Choosing moments to bound the energy of the dication of benzocyclooctatetraene in the Pariser–Parr–Pople model

The neutral parent is C₁₂H₁₀, with the SMILES C1=CC=Cc2ccccc2C=C1. Its 12 carbons, numbered in that order, have one π orbital each, and the 13 bonds are 1–2–…–12, 1–12 and 5–10. The Hamiltonian is H = −t Σ hᵢⱼ + U Σ nᵢ↑nᵢ↓ + Σ Vᵢⱼ(nᵢ − 1)(nⱼ − 1), where hᵢⱼ = Σσ (c†ᵢσ cⱼσ + h.c.) hops along a bond. Here t = 2.4 eV and U = 8 eV. The geometry is idealized as flat, with bonds of 1.4 Å and regular rings. The last sum has each pair of atoms once. At r Å apart, Vᵢⱼ is the screened form U/(2√(1 + 0.6117r²)) rounded to 0.01 eV, which at the shortest distances gives 2.70 eV at 1.40 Å, 2.00 eV at 2.22 Å and 1.87 eV at 2.42 Å.

E₀ is the lowest energy of this finite lattice model with 10 π electrons. Which of 10 families of constraints raise a lower bound on it most cheaply?

Bounds are rounded outwards (lower ones down, upper ones up), and in the table of candidates, shares between 1.5% and 2% are rounded down. Unless stated otherwise, gaps and percentages come from the printed numbers.

The Hückel levels are ±5.479, ±4.205, ±3.633, ±3.003, ±2.199 and ±0.346 eV, so 10 free electrons close a shell below a gap of 1.853 eV, at a total of −37.04 eV. With the interaction, the best determinant found gives E₀ ≤ −24.393 eV, and a Lanczos vector of spin 0 over 627,264 determinants gives E₀ ≤ −26.542 eV. Their difference, 2.149 eV, serves as the correlation energy.

A ground state makes the matrix ⟨A†B⟩ positive semidefinite for A, B in any list of operators, and has ⟨A†(Σnᵢ − 10)⟩ = 0, so the least ⟨H⟩ under these conditions is a lower bound. The first list has 1, cᵢσ, nᵢ, nᵢ↑nᵢ↓, cᵢ↑cᵢ↓, the spins Sᵢ and their adjoints. Averaging over spin rotations and the symmetry (1↔2, 3↔12, 4↔11, 5↔10, 6↔9, 7↔8) leaves 258 unknown moments, and the bound is −36.704 eV. No state has the optimal moments found. They make atom 6 empty, single and double with probabilities p₀ = 0.076, p₁ = 0.924 and p₂ = 0.000, for which Cauchy–Schwarz limits √(⟨h₅₆⟩² + ⟨h₆₇⟩²) to √(8p₁)(√p₀ + √p₂) = 0.75, yet they have √(1.150² + 1.372²) = 1.79.

At atom 5 the equations of motion are
  [c₅↑, H] = −2.4c₄↑ − 2.4c₆↑ − 2.4c₁₀↑ + 8n₅↓c₅↑ + φc₅↑,
  [n₅↓c₅↑, H] = 8n₅↓c₅↑ + φn₅↓c₅↑ − 2.4(n₅↓c₄↑ − S⁻₅c₄↓ + c†₄↓c₅↑c₅↓) − 2.4(n₅↓c₆↑ − S⁻₅c₆↓ + c†₆↓c₅↑c₅↓) − 2.4(n₅↓c₁₀↑ − S⁻₅c₁₀↓ + c†₁₀↓c₅↑c₅↓),
where φ = 2.7(n₄ − 1) + 2.7(n₆ − 1) + 2.7(n₁₀ − 1) + 1.87(n₇ − 1) + … is the potential of the other atoms.
They suggest some of these 10 candidates, each taken together with adjoints, spin-rotated images and i ↔ j:
- Hubbard operators: nᵢ↓cᵢ↑ on the 12 atoms
- bond hops: c†ᵢσ cⱼσ′ on the 13 bonds
- bond pairs: cᵢσ cⱼσ′ on the 13 bonds
- spin-dressed electrons: Sᶻᵢcⱼ↑ + S⁻ᵢcⱼ↓ on the 13 bonds
- pair-dressed holes: c†ⱼ↓cᵢ↑cᵢ↓ on the 13 bonds
- exchange operators: Sᵢ·Sⱼ on the 13 bonds
- spin-dressed Hubbard operators: Sᶻᵢ(nⱼ↓ − ½)cⱼ↑ + S⁻ᵢ(nⱼ↑ − ½)cⱼ↓ on the 13 bonds
- distant charge dressings: nᵢcₖ↑ on the 16 pairs i, k two bonds apart
- two-site density matrices: ρ ⪰ 0 on the 13 bonds
- three-site density matrices: ρ ⪰ 0 on the 16 connected triples

Each round tries every candidate left. The table gives the share of the remaining gap that it closes, and in brackets the moments that it adds. Of those that close at least 2% and a third of the round's largest share, the best per added moment is kept. A row ends when its family is kept. We stop after six rounds. Figures for sets whose bounds aren't printed use unrounded values.

candidate | round 1 | round 2 | round 3 | round 4 | round 5 | round 6
Hubbard operators | 67% (102) | 63% (81)
bond hops | 71% (372) | 59% (359) | 24% (359)
bond pairs | 32% (164) | 14% (151) | 0% (151) | 4% (135) | 3% (135) | 1% (119)
spin-dressed electrons | 0% (304) | 31% (283) | 23% (413) | 35% (389)
pair-dressed holes | 37% (288) | 22% (275) | 1% (405) | 8% (389) | 12% (645) | 14% (573)
exchange operators | 0% (173) | 0% (173) | 0% (173) | 1.7% (254) | 2% (238) | 2% (198)
spin-dressed Hubbard operators | 0% (336) | 15% (315) | 2% (413) | 3% (413) | 9% (629) | 10% (573)
distant charge dressings | 2% (409) | 1% (409) | 8% (533) | 11% (497) | 12% (855) | 11% (807)
two-site density matrices | 29% (21)
three-site density matrices | 64% (589) | 49% (568) | 24% (544) | 29% (472) | 20% (408)

round | added | moments | largest block | seconds for the kept set | E₀ ≥ | gap/correlation energy
1 | two-site density matrices | 279 | 12 | 0.3 | −33.762 | 336%
2 | Hubbard operators | 360 | 12 | 0.3 | −29.228 | 125%
3 | bond hops | 719 | 25 | 1.1 | −28.574 | 95%
4 | spin-dressed electrons | 1108 | 25 | 2.1 | −27.857 | 61%
5 | three-site density matrices | 1516 | 25 | 4.6 | −27.589 | 49%
6 | pair-dressed holes | 2089 | 38 | 9.2 | −27.442 | 42%

The spin-dressed electrons work together with the two-site density matrices: they raise the bound by under 0.001 eV in round 1, but by 2.269 eV in round 2. Once the Hubbard operators are in, the gain from bond hops falls from 4.286 eV to 0.654 eV. Leaving one family out of the final set multiplies its gap by 1.00 (two-site density matrices), 1.29 (Hubbard operators), 1.63 (bond hops), 1.46 (spin-dressed electrons), 1.29 (three-site density matrices) and 1.16 (pair-dressed holes).

Here are some uncertified moments of the optima found, beside the symmetry-averaged trial state's. Some spin correlations are left out.

moment | round 1 | round 2 | round 6 | trial state
⟨n₁⟩ | 0.773 | 0.796 | 0.793 | 0.782
⟨n₃⟩ | 0.801 | 0.819 | 0.824 | 0.820
⟨n₄⟩ | 0.754 | 0.801 | 0.783 | 0.757
⟨n₅⟩ | 0.901 | 0.888 | 0.888 | 0.889
⟨n₆⟩ | 0.903 | 0.860 | 0.871 | 0.901
⟨n₁↑n₁↓⟩ | 0.037 | 0.081 | 0.088 | 0.094
⟨n₃↑n₃↓⟩ | 0.046 | 0.086 | 0.096 | 0.106
⟨n₄↑n₄↓⟩ | 0.030 | 0.074 | 0.080 | 0.085
⟨n₅↑n₅↓⟩ | 0.038 | 0.124 | 0.132 | 0.144
⟨n₆↑n₆↓⟩ | 0.051 | 0.085 | 0.106 | 0.134
⟨h₁₂⟩ | 1.203 | 1.136 | 1.104 | 1.078
⟨h₁,₁₂⟩ | 1.231 | 1.187 | 1.189 | 1.225
⟨h₃₄⟩ | 1.203 | 1.166 | 1.135 | 1.124
⟨h₄₅⟩ | 1.118 | 1.086 | 1.094 | 1.115
⟨h₅₆⟩ | 1.202 | 1.072 | 1.064 | 1.082
⟨S₁·S₂⟩ | – | – | −0.187 | −0.160
⟨S₁·S₁₂⟩ | – | – | −0.223 | −0.217
⟨S₃·S₄⟩ | – | – | −0.201 | −0.178
⟨S₄·S₅⟩ | – | – | −0.194 | −0.178

The mean occupations per one-electron orbital, each rounded on its own, are:

level | round 1 | round 2 | round 6 | trial state
−5.479 | 1.998 | 1.976 | 1.963 | 1.956
−4.205 | 1.998 | 1.956 | 1.942 | 1.938
−3.633 | 1.992 | 1.925 | 1.928 | 1.928
−3.003 | 1.994 | 1.856 | 1.864 | 1.899
−2.199 | 1.990 | 1.645 | 1.750 | 1.889
−0.346 | 0.005 | 0.361 | 0.223 | 0.103
0.346 | 0.011 | 0.204 | 0.129 | 0.075
2.199 | 0.003 | 0.033 | 0.053 | 0.061
3.003 | 0.005 | 0.009 | 0.038 | 0.042
3.633 | 0.002 | 0.002 | 0.032 | 0.039
4.205 | 0.0003 | 0.020 | 0.043 | 0.039
5.479 | 0.001 | 0.013 | 0.036 | 0.032

With the multipliers checked in interval arithmetic, the families kept give −27.442 ≤ E₀ ≤ −26.542 eV. For the plain Hubbard model on the same graph, in units of t, here is the bracket with the first list and Hubbard operators, and the share of it that one more family closes.

model | Hubbard, U = 1t | Hubbard, U = 2t | Hubbard, U = 4t
E₀ ≤ | −13.507 | −11.922 | −9.646
E₀ ≥ | −13.682 | −12.488 | −11.001
bond hops | <0.1% | 2% | 2%
bond pairs | 0% | 0% | 0%
spin-dressed electrons | 54% | 56% | 55%
pair-dressed holes | 4% | 2% | 2%
exchange operators | 0% | 0% | 0%
spin-dressed Hubbard operators | 4% | 5% | 10%
distant charge dressings | 18% | 14% | 10%
two-site density matrices | 0% | 1% | 13%
three-site density matrices | 14% | 26% | 42%